Error bounds on the B–C spin correlation in triplet BC⁺

BC⁺ has a bond of 1.52 Å, with z pointing from B to C. Ĥ is the Coulomb Hamiltonian of 6 electrons (4 more are frozen) in 8 orbitals: 3σ² 4σ² 1π² of Hartree–Fock (ROHF) in cc-pVTZ, and the 4 virtual combinations closest to the STO-3G space. Its rounded integrals define a finite-basis problem, not the continuum one. Energies are in mEh, with totals counted from E(ROHF) = −61.916 Eh. The spin-averaged Fock levels are 3σ −1190 (62% on C), 4σ −751 (52% on C), 1π −495 (72% on C), 5σ −341 (61% on B), 2π −101 (72% on B) and 6σ 362 (53% on B). Percentages are uncertified weights of orbitals on atoms and, below, of vectors in excitations i → a of the ROHF determinant (only the largest are listed).

ψ is the lowest of 384 ³A₂ states (in C₂v), and A is the B–C spin correlation, the scalar product of the valence spins on the two atoms. Operators are projected on these states. Atomic orbitals are the valence STO-3G functions, projected on the active orbitals and Löwdin-orthogonalized. Enclose ⟨A⟩ in ψ from the means E, a and standard deviations σ, Δ of Ĥ, A in trial states φ: configuration interaction truncated by excitation rank. A sharp floor under the second level may be used. Bounds are rounded outwards. Widths are taken from the printed bounds; other table entries, intermediate steps and diagnostics use unrounded values.

As an exception, ratios quoted in the text come from the printed numbers. Bounds on sin θ are rounded up, and the worst-case cos θ down.

On the ³A₂ states, verified factorizations give A₋ = −3 ≤ A ≤ A₊ = 0.25. The determinant's Δ² = 0.774² is 16% 4σ 1π → 5σ 2π, 16% 3σ 1π → 2π 6σ and 12% 3σ 4σ → 5σ 6σ, and its σ² = 342² is 26% 4σ 1π → 5σ 2π, 18% 4σ² → 5σ² and 11% 3σ 1π → 2π 6σ. The second ³A₂ level (87% 4σ → 5σ), rounded down, is β = −52. A verified Cholesky factorization of Ĥ − β plus a rank-one term proves that only ψ lies below it (this step needs the whole matrix, and is not timed below).

Write ψ = φ cos θ + χ sin θ, with χ ⊥ φ. Any admixture of levels above β adds to the spread of φ's energy, so (Temple, Eckart) tan θ ≤ σ/(β − E), which for CISDT is 96.78/(−52 + 140.4): at worst, sin θ = 0.739 and cos θ = 0.6737. If B ⪰ 0 has mean b in φ, Cauchy–Schwarz gives ⟨B⟩ ≥ ⟨ψ|B|φ⟩²/b ≥ (b cos θ − Δ sin θ)²/b for a positive bracket (Weinhold). Here a = −0.912 and Δ = 1.056. For B = A + 3 the bracket is 2.088×0.6737 − 1.056×0.739 = 0.626, so ⟨A⟩ ≥ −3 + 0.626²/2.088 ≈ −2.82. For B = 0.25 − A the bracket is 1.162×0.6737 − 1.056×0.739 = 0.002, which adds next to nothing to A₊.

The same steps for each trial state, with the milliseconds taken to find it, give:
φ | dimension | ms | E | σ | a | Δ | sin θ ≤ | lower | upper
ROHF | 1 | <0.1 | 0.0 | 342 | −0.396 | 0.774 | no bound, as E > β | – | –
CIS | 15 | 0.3 | −8.4 | 330 | −0.576 | 0.866 | no bound, as E > β | – | –
CISD | 85 | 0.4 | −131.8 | 154 | −0.833 | 1.02 | 0.888 | A₋ | A₊
CISDT | 227 | 2 | −140.4 | 96.8 | −0.912 | 1.06 | 0.739 | −2.82 | A₊
CISDTQ | 349 | 6 | −145.7 | 26.2 | −0.918 | 1.06 | 0.270 | −1.59 | −0.35
CISDTQ5 | 383 | 8 | −145.9 | 5.47 | −0.919 | 1.06 | 0.0581 | −1.05 | −0.79

The ROHF value, −0.396, is first excluded by CISDTQ5, and that proves that correlation in this space lowers ⟨A⟩ by 0.39 to 0.66. ⟨A⟩ is negative, as CISDTQ is the first to prove. The width at CISDTQ5 is 50% of 0.523, the distance from ROHF's −0.396 to the uncertified true −0.919.

Diagonalization (uncertified) gives E₀ = −145.94 and ⟨A⟩ = −0.9186, and locates the slack. For some of the trial states, the table compares the bound on sin θ that an exact E₀ would allow with the true value, and then shows what the error χ is made of and how much it changes ⟨A⟩:
φ | E − E₀ | Eckart's √((E − E₀)/(β − E₀)) | true sin θ | χ | unsigned cosine of χ and (A − a)φ | linear term, sin 2θ ⟨χ, Aφ⟩ | ⟨A⟩ − a
CISDT | 5.5 | 0.25 | 0.068 | 82% quadruples | 0.054 | −0.0078 | −0.0066
CISDTQ | 0.25 | 0.052 | 0.010 | 88% 5-fold excitations | 0.028 | −0.00061 | −0.00056
CISDTQ5 | 0.0088 | 0.0097 | 0.0016 | 96% 6-fold excitations | 0.0075 | 2.6×10⁻⁵ | 2.8×10⁻⁵

At CISDTQ, the bound on sin θ is 27 times the truth: it allows for an error only 93.9 above E₀, while the root-mean-square excitation is 2520. For CISDTQ, (A − a)φ is 56% doubles and χ mainly 5-fold excitations, and taking the two as parallel overstates the linear term 36-fold.

With CISDTQ5's sin θ ≤ 0.0581, other observables are bounded too:
observable | range | ROHF | a | Δ | lower | upper
spin population of C, n↑ − n↓ on that atom for the largest S_z | [−2, 4] | 1.45 | 1.65 | 0.932 | 1.53 | 1.77
spatial extent, Σr² over the 6 active electrons, about the centre of nuclear charge (in a₀²) | [19.2, 44.2] | 30.51 | 30.37 | 3.12 | 29.97 | 30.78

Varying B–C, with new orbitals, CISDTQ5 gives:
B–C | β − E | σ | sin θ ≤ | range | a | Δ | lower | upper
1.30 Å | 82 | 2.81 | 0.0343 | [−3, 0.25] | −1.06 | 1.08 | −1.14 | −0.98
1.52 Å | 94 | 5.47 | 0.0581 | [−3, 0.25] | −0.92 | 1.06 | −1.05 | −0.79
1.80 Å | 104 | 4.28 | 0.0412 | [−3, 0.25] | −0.64 | 0.969 | −0.73 | −0.56
2.10 Å | 109 | 2.09 | 0.0193 | [−3, 0.25] | −0.296 | 0.713 | −0.325 | −0.268
2.40 Å | 125 | 0.883 | 0.00706 | [−3, 0.25] | −0.098 | 0.417 | −0.105 | −0.092